Ground-state bootstrap of an anharmonic well in a magnetic field

A spinless particle of unit mass and charge moves in ℝ³, with ħ = 1, in a uniform field B = 2 along z. H = ½(p − A)² + V, with A = ½B(−y, x, 0) and
  V = −0.5x² + 0.5x⁴ + y² + 0.5z² + 0.25z⁴ − 0.1x²z².
Bound the ground energy E₀ on both sides.

Bounds, including those on V and trial energies, are rounded outwards (lower ones down, upper ones up). Widths, growth factors and percentages come from the printed numbers, and keep two significant digits.

Expanded,
  H = 0.5p_x² + 0.5p_y² + 0.5p_z² − xp_y + yp_x + 0.5x⁴ − 0.1x²z² + 0.25z⁴ + 1.5y² + 0.5z².
Means are averaged over the symmetries z → −z; (x, y) → (−x, −y); y → −y with complex conjugation. The equations of motion are
  i[H, x] = p_x + y
  i[H, y] = p_y − x
  i[H, z] = p_z
  i[H, p_x] = p_y − 2x³ + 0.2xz²
  i[H, p_y] = −p_x − 3y
  i[H, p_z] = 0.2x²z − z³ − z
and stationarity gives
  O = xy: ⟨xp_y⟩ + ⟨yp_x⟩ − ⟨x²⟩ + ⟨y²⟩ = 0
  O = xp_x: ⟨p_x²⟩ + ⟨xp_y⟩ + ⟨yp_x⟩ − 2⟨x⁴⟩ + 0.2⟨x²z²⟩ = 0
  O = yp_y: ⟨p_y²⟩ − ⟨xp_y⟩ − ⟨yp_x⟩ − 3⟨y²⟩ = 0
  O = zp_z: ⟨p_z²⟩ + 0.2⟨x²z²⟩ − ⟨z⁴⟩ − ⟨z²⟩ = 0
  O = p_xp_y: −⟨p_x²⟩ + ⟨p_y²⟩ − 2⟨x³p_y⟩ + 0.2⟨xz²p_y⟩ − 3⟨yp_x⟩ = 0
No operator lowers the ground energy, so ⟨O†[H, O]⟩ ≥ 0:
  O = x − iy: −⟨xp_y⟩ + ⟨yp_x⟩ + ⟨x²⟩ + ⟨y²⟩ + 1 ≥ 0
  O = p_x + ip_y: −⟨p_x²⟩ − ⟨p_y²⟩ + 2⟨x³p_y⟩ − 0.2⟨xz²p_y⟩ − 3⟨yp_x⟩ + 3⟨x²⟩ − 0.1⟨z²⟩ + 1.5 ≥ 0
  O = p_x − ip_y: ⟨p_x²⟩ + ⟨p_y²⟩ − 2⟨x³p_y⟩ + 0.2⟨xz²p_y⟩ + 3⟨yp_x⟩ + 3⟨x²⟩ − 0.1⟨z²⟩ + 1.5 ≥ 0
  O = p_x − ix: −⟨p_x²⟩ + ⟨xp_y⟩ − ⟨yp_x⟩ − 2⟨x⁴⟩ + 0.2⟨x²z²⟩ + 3⟨x²⟩ − 0.1⟨z²⟩ + 0.5 ≥ 0
  O = p_z − iz: −⟨p_z²⟩ + 0.2⟨x²z²⟩ − ⟨z⁴⟩ − 0.1⟨x²⟩ + 0.5⟨z²⟩ + 1 ≥ 0

The lowest Landau level and V ≥ −0.126, which a sum of squares proves, give E₀ ≥ 0.874. With mixed moments, H equals 1.7 + Σ v†Gv, where the positive pivots of G's Gaussian elimination show that it is a sum of squares:
  v = (z², x², 1), G = [0.25, −0.05, −0.076; −0.05, 0.5, −0.3165; −0.076, −0.3165, 0.258], pivots ≈ 0.25, 0.49, 0.010
    v†Gv = 0.5x⁴ − 0.1x²z² + 0.25z⁴ − 0.633x² − 0.152z² + 0.258
  v = (p_y, ip_x, iy, x), G = [0.5, −0.36, −0.85, −0.5; −0.36, 0.5, 0.5, 0.538; −0.85, 0.5, 1.5, 0.767; −0.5, 0.538, 0.767, 0.633], pivots ≈ 0.50, 0.24, 0.0029, 0.0014
    v†Gv = 0.5p_x² + 0.5p_y² − xp_y + yp_x + 0.633x² + 1.5y² − 1.388
  v = (ip_z, z), G = [0.5, 0.57; 0.57, 0.652], pivots ≈ 0.50, 0.0022
    v†Gv = 0.5p_z² + 0.652z² − 0.57
So E₀ ≥ 1.7.

By themselves, squares O†O with O above weight 2 add nothing, since their leading terms can't cancel. They count in the rows that impose both ⟨O†O⟩ ≥ 0 and ⟨O†[H, O]⟩ ≥ 0. The weights are 1 for x and z and 2 for y and each momentum. The table has the least and greatest ⟨H⟩ that the constraints allow, for all O up to a weight, from exactly checked semidefinite duals. The width between them is relative to E₀ − min V ≈ 2.12.

constraints | free moments | lower | upper | width | seconds
squares only | 11 | 1.71 | none | — | 0.03
both, weight 2 | 7 | 1.71 | 2.33 | 0.29 | 0.07
both, weight 3 | 21 | 1.9883 | 2.046 | 0.027 | 0.1
both, weight 4 | 39 | 1.995053 | 1.99579 | 3.5×10⁻⁴ | 0.4
both, weight 5 | 84 | 1.9951264 | 1.995146 | 9.2×10⁻⁶ | 2
both, weight 6 | 134 | 1.99512761 | 1.99512763 | 9.4×10⁻⁹ | 15

A trial state with 24 oscillator states a mode gives E₀ ≤ 1.99512762. With constraints left out at weight 4, each bound's distance from the opposite end of the best interval, [1.99512761, 1.99512762], grows by the factor in brackets:

restriction | lower | upper
momenta appear in no product | 1.978 (×230) | 2.33 (×510)
no product of two momenta | 1.99419 (×13) | 1.9987 (×5.4)
no O above weight 2 mixes variables | 1.911 (×1100) | 2.13 (×200)
⟨O†[H, O]⟩ ≥ 0 only to weight 3, stationarity kept | 1.9883 (×91) | 2.046 (×77)
⟨O†O⟩ only to weight 3 | 1.9937 (×19) | 2.0031 (×12)

With ⟨H⟩ at most the trial state's energy, the constraints bound other means, beside uncertified values.

mean of | certified at weight 4 | an optimum with squares only
L = xp_y − yp_x | [0.02771, 0.02851] | 0.20
x² + y² | [0.66742, 0.66827] | 0.92
x² − y² | [0.12523, 0.12619] | 0.43
(x² + y²)² | [0.8528, 0.8541] | not fixed

The trial states (x + iy)ᵐ exp(−(x² + y²)/4v − z²/1.44) have energies
  m = 0: 0.25/v + 28099/45000 + 1.464v + 1.5v² ≤ 2.028 at v = 0.32
  m = 1: 0.5/v − 16901/45000 + 2.928v + 4.5v² ≤ 2.575 at v = 0.3
At B = 0, weight 4 and a trial state put the ground energy in [1.640394, 1.640428], so the diamagnetic shift is in [0.3546996, 0.3547337]. Keeping the zero-field state adds B²⟨x² + y²⟩/8 ≈ 0.4064, which is 15% above the shift's upper bound. In other fields, at weight 4:

B | E₀ | ⟨xp_y − yp_x⟩
1 | [1.73656, 1.73675] | [0.0105, 0.0109]
3 | [2.3572, 2.3591] | [0.0559, 0.0629]
4 | [2.7764, 2.7804] | [0.097, 0.119]